A particle in a heptomino

A · · B ·
C D E F G

A to G are unit squares. Bound the lowest eigenvalue λ of the continuum −∇² in the lettered region, with ψ = 0 on its walls. How is the kinetic energy shared between the directions?

Bounds, including the ranges in percent, are rounded outwards (lower ones down, upper ones up). Gaps and those ranges come from the printed bounds.

Enlarging the region lowers λ, so the enclosing 5×2 box gives λ ≥ π²(1/25 + 1/4) ≥ 2.862. Rounding it into a disc of the same area 7 also lowers it (Faber–Krahn), so λ ≥ 2.4048²π/7 ≥ 2.595. Along a wall-to-wall chord of length ℓ, the kinetic energy is at least π²/ℓ² per unit probability. Summed over the axis-parallel chords through a point, 1/ℓ² is 1/25 + 1/4 = 29/100 in C and F; 1/25 + 1 = 26/25 in D, E and G; 1/4 + 1 = 5/4 in A and B. So λ ≥ 29π²/100 ≥ 2.862.

The inscribed 5×1 rectangle CDEFG gives λ ≤ 26π²/25 ≤ 10.27. A better trial state mixes the normalized ground states of three rectangles, each extended by zero: u₁ on CDEFG (5×1, level 10.27), u₂ on AC (1×2, level 12.34) and u₃ on BF (1×2, level 12.34). Where they overlap, (∫uᵢuⱼ, ∫∇uᵢ·∇uⱼ) is (0.104, 0.300) for u₁u₂; (0.273, 0.785) for u₁u₃. These are rounded to the safe side, and ψ = 10u₁ + 2u₂ + 5u₃ has ∫ψ² ≥ 160.46 and ∫|∇ψ|² ≤ 1475.36, so λ ≤ 9.195.

Hersch's method gives each shared edge its own number p, and adds p∫ψ² over that edge to the energy on one side and −p∫ψ² on the other, which changes nothing in total. Each square then separates into intervals with these Robin coefficients at their ends (∞ at walls), and λ is at least the lowest square's level. The table gives each interval's two coefficients and its ground state, with rounded constants and coordinates measured within the square, and adds up the exact levels, each rounded down.

square | x ends: ground state | y ends: ground state | level ≥
A | (∞, ∞): sin(πx) | (−1.7, ∞): sinh(1.55(1−y)) | 9.86 − 2.42 = 7.44
B | (∞, ∞): sin(πx) | (−1.7, ∞): sinh(1.55(1−y)) | 9.86 − 2.42 = 7.44
C | (∞, 0.1): sin(1.63x) | (∞, 1.7): sin(2.22y) | 2.66 + 4.94 = 7.60
D | (−0.1, −1.4): cosh(1.55x − 0.065) | (∞, ∞): sin(πy) | −2.41 + 9.86 = 7.45
E | (1.4, −1.5): cosh(1.51x + 1.7) | (∞, ∞): sin(πy) | −2.27 + 9.86 = 7.59
F | (1.5, 1.7): cos(1.58x − 0.76) | (∞, 1.7): sin(2.22y) | 2.49 + 4.94 = 7.43
G | (−1.7, ∞): sinh(1.55(1−x)) | (∞, ∞): sin(πy) | −2.42 + 9.86 = 7.44

Hence λ ≥ 7.43, set by F. Subdividing tightens this. Each row below uses the optimal p on its grid for the lower bound, and Rayleigh–Ritz with piecewise biquadratic functions for the upper one. Graded parts grow as 1:3:5:… from both ends.

parts per side | numbers p | functions | lower | upper | gap/upper | time
1 | 6 | 13 | 7.46 | 8.34 | 11% | 7 ms
2 equal | 40 | 81 | 7.56 | 8.21 | 7.9% | 20 ms
4 equal | 192 | 385 | 7.81 | 8.14 | 4.1% | 30 ms
8 equal | 832 | 1665 | 7.96 | 8.11 | 1.8% | 80 ms
8 graded | 832 | 1665 | 8.030 | 8.096 | 0.82% | 80 ms
16 graded | 3456 | 6913 | 8.073 | 8.094 | 0.26% | 0.3 s

The certificate's 7.43 closes 87% of the gap between the chords' 2.862 and the upper bound 8.094.

Let T be the ground state's kinetic energy along the x axis. Multiplying that term by t is the same as dividing lengths along the axis by √t, and the new level is at most 8.094 + (t − 1)T.

t | lower | upper | hence
0.25 | 4.488 | 4.500 | T ≤ 4.81
0.64 | 6.762 | 6.790 | T ≤ 3.70
0.81 | 7.458 | 7.489 | T ≤ 3.35
1.21 | 8.564 | 8.597 | T ≥ 2.23
1.44 | 8.974 | 9.005 | T ≥ 2.00
4 | 10.866 | 10.885 | T ≥ 0.924

With 8.073 ≤ λ ≤ 8.094, T is 27% to 42% of λ along x (the best trial state has 34.2%).